Local energies for the Bose–Hubbard model on a graph of seven sites and nine bonds

The bonds ⟨ij⟩ are 1–2, 1–3, 2–4, 2–5, 3–5, 3–6, 4–7, 5–7, 6–7. N bosons have H = −Σ t(bᵢ†bⱼ + bⱼ†bᵢ) + Σ U nᵢ(nᵢ − 1)/2. Enclose the lowest eigenvalue E₀ for
  (a) N = 2; t = 1; U = 12
  (b) N = 2; t = 2; U = 3
  (c) N = 2; t = 2 on 2–5, 3–5, 5–7 and 1 elsewhere; U = −2 on sites 2, 3, 7 and 1 elsewhere

Bounds are rounded outwards (lower ones down, upper ones up). Percentages come from the rounded numbers as printed.

(a) Use the symmetric wavefunction ψ of the N positions, labelled by the sites' occupations. A hop from a site with n bosons then carries a factor n. No off-diagonal element is positive, so by Perron–Frobenius some ground state is nonnegative and has every symmetry. Up to the site permutations (1 4 6)(2 7 3) and (1 4)(3 7), the amplitudes (with their weights) are ψ₁ on 2000000 (3), ψ₂ on 1100000 (12), ψ₃ on 1001000 (6), ψ₄ on 1000100 (6), ψ₅ on 1000001 (6), ψ₆ on 0200000 (3), ψ₇ on 0110000 (6), ψ₈ on 0100100 (6), ψ₉ on 0000200 (1). The weight w counts the configurations that share an amplitude, times N!/Π nᵢ!. H is symmetric for the squared norm Σ wψ², and ⟨H⟩ = Σ wψ(Hψ)/Σ wψ². On the amplitudes, H acts as
  (Hψ)₁ = 12ψ₁ − 4ψ₂
  (Hψ)₂ = −ψ₁ − ψ₃ − ψ₄ − ψ₆ − ψ₇
  (Hψ)₃ = −2ψ₂ − 2ψ₅
  (Hψ)₄ = −2ψ₂ − ψ₅ − 2ψ₈
  (Hψ)₅ = −2ψ₃ − ψ₄ − 2ψ₇
  (Hψ)₆ = −4ψ₂ + 12ψ₆ − 2ψ₈
  (Hψ)₇ = −2ψ₂ − 2ψ₅ − 2ψ₈
  (Hψ)₈ = −2ψ₄ − ψ₆ − 2ψ₇ − ψ₉
  (Hψ)₉ = −6ψ₈ + 12ψ₉
The row sums are 8, −5, −4, −5, −5, 6, −6, −6, 6, so E₀ ≥ −6 (Gershgorin).

For any positive ψ, the lowest level is a weighted average of the entry-by-entry ratios Hψ/ψ, as the overlap of ψ with that nonnegative ground state shows. So the least ratio is a lower bound (Barta), while ⟨H⟩ is an upper bound. ψ = (1, 3, 3, 4, 4, 2, 5, 5, 2) gives Hψ = (0, −15, −14, −20, −20, 2, −24, −22, −6), with ratios of about 0, −5, −4.67, −5, −5, 1, −4.8, −4.4, −3. The least gives E₀ ≥ −5, and ⟨H⟩ = (−540 − 252 − 480 − 480 + 12 − 720 − 660 − 12)/(3 + 108 + 54 + 96 + 96 + 12 + 150 + 150 + 4) = −3132/673 ≤ −4.6537.

ψ = (2, 8, 8, 11, 11, 4, 13, 12, 5) gives Hψ = (−8, −38, −38, −51, −53, −8, −62, −57, −12), with ratios of about −4, −4.75, −4.75, −4.64, −4.82, −2, −4.77, −4.75, −2.4. The least gives E₀ ≥ −53/11 ≥ −4.8182, and ⟨H⟩ = (−48 − 3648 − 1824 − 3366 − 3498 − 96 − 4836 − 4104 − 60)/(12 + 768 + 384 + 726 + 726 + 48 + 1014 + 864 + 25) ≤ −4.7033.

Hence −4.8182 ≤ E₀ ≤ −4.7033, a gap of 2.4% of the trial energy's depth below the best unsymmetrized configuration (at 0). Numerically (uncertified) E₀ ≈ −4.7112, so the lower bound has 93% of the slack.

(b) Now
  (Hψ)₁ = 3ψ₁ − 8ψ₂
  (Hψ)₂ = −2ψ₁ − 2ψ₃ − 2ψ₄ − 2ψ₆ − 2ψ₇
  (Hψ)₃ = −4ψ₂ − 4ψ₅
  (Hψ)₄ = −4ψ₂ − 2ψ₅ − 4ψ₈
  (Hψ)₅ = −4ψ₃ − 2ψ₄ − 4ψ₇
  (Hψ)₆ = −8ψ₂ + 3ψ₆ − 4ψ₈
  (Hψ)₇ = −4ψ₂ − 4ψ₅ − 4ψ₈
  (Hψ)₈ = −4ψ₄ − 2ψ₆ − 4ψ₇ − 2ψ₉
  (Hψ)₉ = −12ψ₈ + 3ψ₉
The row sums are −5, −10, −8, −10, −10, −9, −12, −12, −9, so E₀ ≥ −12.

ψ = (3, 4, 3, 4, 4, 4, 5, 5, 5) gives Hψ = (−23, −38, −32, −44, −40, −40, −52, −54, −45), with ratios of about −7.67, −9.5, −10.67, −11, −10, −10, −10.4, −10.8, −9. The least gives E₀ ≥ −11, and ⟨H⟩ = (−207 − 1824 − 576 − 1056 − 960 − 480 − 1560 − 1620 − 225)/(27 + 192 + 54 + 96 + 96 + 48 + 150 + 150 + 25) = −4254/419 ≤ −10.1527.

ψ = (7, 11, 9, 13, 12, 12, 15, 16, 15) gives Hψ = (−67, −112, −92, −132, −122, −116, −156, −166, −147), with ratios of about −9.57, −10.18, −10.22, −10.15, −10.17, −9.67, −10.4, −10.375, −9.8. The least gives E₀ ≥ −52/5 = −10.4, and ⟨H⟩ = (−1407 − 14784 − 4968 − 10296 − 8784 − 4176 − 14040 − 15936 − 2205)/(147 + 1452 + 486 + 1014 + 864 + 432 + 1350 + 1536 + 225) ≤ −10.2046.

Hence −10.4 ≤ E₀ ≤ −10.2046, a gap of 1.9% of the trial energy's depth below the best unsymmetrized configuration (at 0). Numerically E₀ ≈ −10.2083, so the lower bound has 98% of the slack.

(c) Now
  (Hψ)₁ = ψ₁ − 4ψ₂
  (Hψ)₂ = −ψ₁ − ψ₃ − 2ψ₄ − ψ₆ − ψ₇
  (Hψ)₃ = −2ψ₂ − 2ψ₅
  (Hψ)₄ = −4ψ₂ − 2ψ₅ − 2ψ₈
  (Hψ)₅ = −2ψ₃ − 2ψ₄ − 2ψ₇
  (Hψ)₆ = −4ψ₂ − 2ψ₆ − 4ψ₈
  (Hψ)₇ = −2ψ₂ − 2ψ₅ − 4ψ₈
  (Hψ)₈ = −2ψ₄ − 2ψ₆ − 4ψ₇ − 2ψ₉
  (Hψ)₉ = −12ψ₈ + ψ₉
The row sums are −3, −6, −4, −8, −6, −10, −8, −10, −11, so E₀ ≥ −11.

ψ = (1, 2, 1, 3, 2, 4, 3, 4, 5) gives Hψ = (−7, −15, −8, −20, −14, −32, −24, −36, −43), with ratios of about −7, −7.5, −8, −6.67, −7, −8, −8, −9, −8.6. The least gives E₀ ≥ −9, and ⟨H⟩ = (−21 − 360 − 48 − 360 − 168 − 384 − 432 − 864 − 215)/(3 + 48 + 6 + 54 + 24 + 48 + 54 + 96 + 25) = −1426/179 ≤ −7.9664.

ψ = (3, 5, 3, 7, 5, 12, 9, 13, 17) gives Hψ = (−17, −41, −20, −56, −38, −96, −72, −108, −139), with ratios of about −5.67, −8.2, −6.67, −8, −7.6, −8, −8, −8.31, −8.18. The least gives E₀ ≥ −108/13 ≥ −8.3077, and ⟨H⟩ = (−153 − 2460 − 360 − 2352 − 1140 − 3456 − 3888 − 8424 − 2363)/(27 + 300 + 54 + 294 + 150 + 432 + 486 + 1014 + 289) ≤ −8.0748.

Hence −8.3077 ≤ E₀ ≤ −8.0748, a gap of 3.8% of the trial energy's depth below the best unsymmetrized configuration (at −2). Numerically E₀ ≈ −8.0926, so the lower bound has 92% of the slack.